A particle in a floor plan of eleven rectangles

· A B C
D E F ·
G H I ·
J K · ·

The columns are 1, 3, 4 and 2 wide, and the rows, from the top, 1, 3, 2 and 1 high. Bound the lowest eigenvalue λ of the continuum −∇² in the lettered region, with ψ = 0 on its walls. How much does λ rise when one rectangle is removed?

Bounds, including those on each rise, are rounded outwards (lower ones down, upper ones up). Gaps and rises come from the printed bounds.

Enlarging the region lowers λ, so the enclosing 10×7 box gives λ ≥ π²(1/100 + 1/49) ≥ 0.3001. Rounding it into a disc of the same area 53 also lowers it (Faber–Krahn), so λ ≥ 2.4048²π/53 ≥ 0.3427. Along a wall-to-wall chord of length ℓ, the kinetic energy is at least π²/ℓ² per unit probability. Summed over the axis-parallel chords through a point, 1/ℓ² is 1/81 + 1/49 = 130/3969 in A; 1/64 + 1/49 = 113/3136 in E and H; 1/81 + 1/36 = 13/324 in B; 1/64 + 1/36 = 25/576 in D, F, G and I; 1/49 + 1/16 = 65/784 in K; 1/36 + 1/16 = 13/144 in J; and no less in C. So λ ≥ 130π²/3969 ≥ 0.3232.

The inscribed 7×6 rectangle ABEFHI gives λ ≤ 85π²/1764 ≤ 0.4756. A better trial state mixes the normalized ground states of three rectangles, each extended by zero: u₁ on ABEFHI (7×6, level 0.4756), u₂ on DEGHJK (4×6, level 0.8911) and u₃ on AEHK (3×7, level 1.299). Where they overlap, (∫uᵢuⱼ, ∫∇uᵢ·∇uⱼ) is (0.359, 0.0297) for u₁u₂; (0.480, 0.193) for u₁u₃; (0.859, 0.702) for u₂u₃. These are rounded to the safe side, and ψ = 10u₁ + 4u₂ − u₃ has ∫ψ² ≥ 129.248 and ∫|∇ψ|² ≤ 56.0166, so λ ≤ 0.4335.

Hersch's method gives each shared edge its own number p, and adds p∫ψ² over that edge to the energy on one side and −p∫ψ² on the other, which changes nothing in total. Each rectangle then separates into intervals with these Robin coefficients at their ends (∞ at walls), and λ is at least the lowest rectangle's level. The table gives each interval's two coefficients and its ground state, with rounded constants and coordinates measured within the rectangle, and adds up the exact levels, each rounded down.

rectangle | x ends: ground state | y ends: ground state | level ≥
A | (∞, 0.06): sin(0.559x) | (−0.97, ∞): sin(0.299(1−y)) | 0.3127 + 0.0894 = 0.4021
B | (−0.06, 3.07): sin(0.320(4−x) + 0.10) | (−0.9, ∞): sin(0.542(1−y)) | 0.1026 + 0.2940 = 0.3966
C | (−3.07, ∞): sinh(3.07(2−x)) | (∞, ∞): sin(πy) | −9.4248 + 9.8696 = 0.4448
D | (∞, −0.99): sin(0.173x) | (0.19, ∞): sin(0.622(3−y)) | 0.0299 + 0.3873 = 0.4172
E | (0.99, 0.02): sin(0.409x + 0.39) | (0.16, 0.97): sin(0.478(3−y) + 0.46) | 0.1674 + 0.2289 = 0.3963
F | (−0.02, ∞): sin(0.380(4−x)) | (0.25, 0.9): sin(0.506(3−y) + 0.51) | 0.1440 + 0.2559 = 0.3999
G | (∞, −0.89): sin(0.568x) | (0.67, −0.19): sin(0.291y + 0.41) | 0.3228 + 0.0848 = 0.4076
H | (0.89, 0.16): sin(0.471x + 0.49) | (1.1, −0.16): sin(0.421y + 0.37) | 0.2215 + 0.1772 = 0.3987
I | (−0.16, ∞): sin(0.251(4−x)) | (∞, −0.25): sin(0.583y) | 0.0628 + 0.3396 = 0.4024
J | (∞, −1.17): sinh(0.726x) | (∞, −0.67): sin(0.963y) | −0.5277 + 0.9271 = 0.3994
K | (1.17, ∞): sin(0.840(3−x)) | (∞, −1.1): sinh(0.553y) | 0.7050 − 0.3061 = 0.3989

Hence λ ≥ 0.3963, set by E. Subdividing tightens this. Each row below uses the optimal p on its grid for the lower bound, and Rayleigh–Ritz with piecewise biquadratic functions for the upper one. Graded parts grow as 1:3:5:… from both ends.

parts per side | numbers p | functions | lower | upper | gap/upper | time
1 | 14 | 29 | 0.3989 | 0.4127 | 3.3% | 7 ms
2 equal | 72 | 145 | 0.4025 | 0.4100 | 1.8% | 20 ms
4 equal | 320 | 641 | 0.4054 | 0.4091 | 0.90% | 50 ms
8 equal | 1344 | 2689 | 0.4071 | 0.4088 | 0.42% | 0.2 s
8 graded | 1344 | 2689 | 0.40786 | 0.40864 | 0.19% | 0.2 s
16 graded | 5504 | 11009 | 0.40838 | 0.40861 | 0.056% | 0.9 s

The certificate's 0.3963 closes 81% of the gap between Faber–Krahn's 0.3427 and the upper bound 0.40861.

Removing a rectangle can only raise λ. The same method encloses the new level, here for seven of the rectangles, favouring the well-occupied ones, beside the (uncertified) probability that each held before. Rises are measured from [0.40838, 0.40861].

removed | probability | lower | upper | rise
A | 1.1% | 0.4694 | 0.4703 | 14% to 16%
E | 36% | 0.8655 | 0.8666 | 111% to 113%
F | 35% | 0.7937 | 0.7953 | 94% to 95%
G | 0.5% | 0.4372 | 0.4378 | 6.9% to 7.3%
H | 15% | 0.6382 | 0.6399 | 56% to 57%
I | 9.9% | 0.6287 | 0.6307 | 53% to 55%
J | <0.1% | 0.4120 | 0.4125 | 0.82% to 1.1%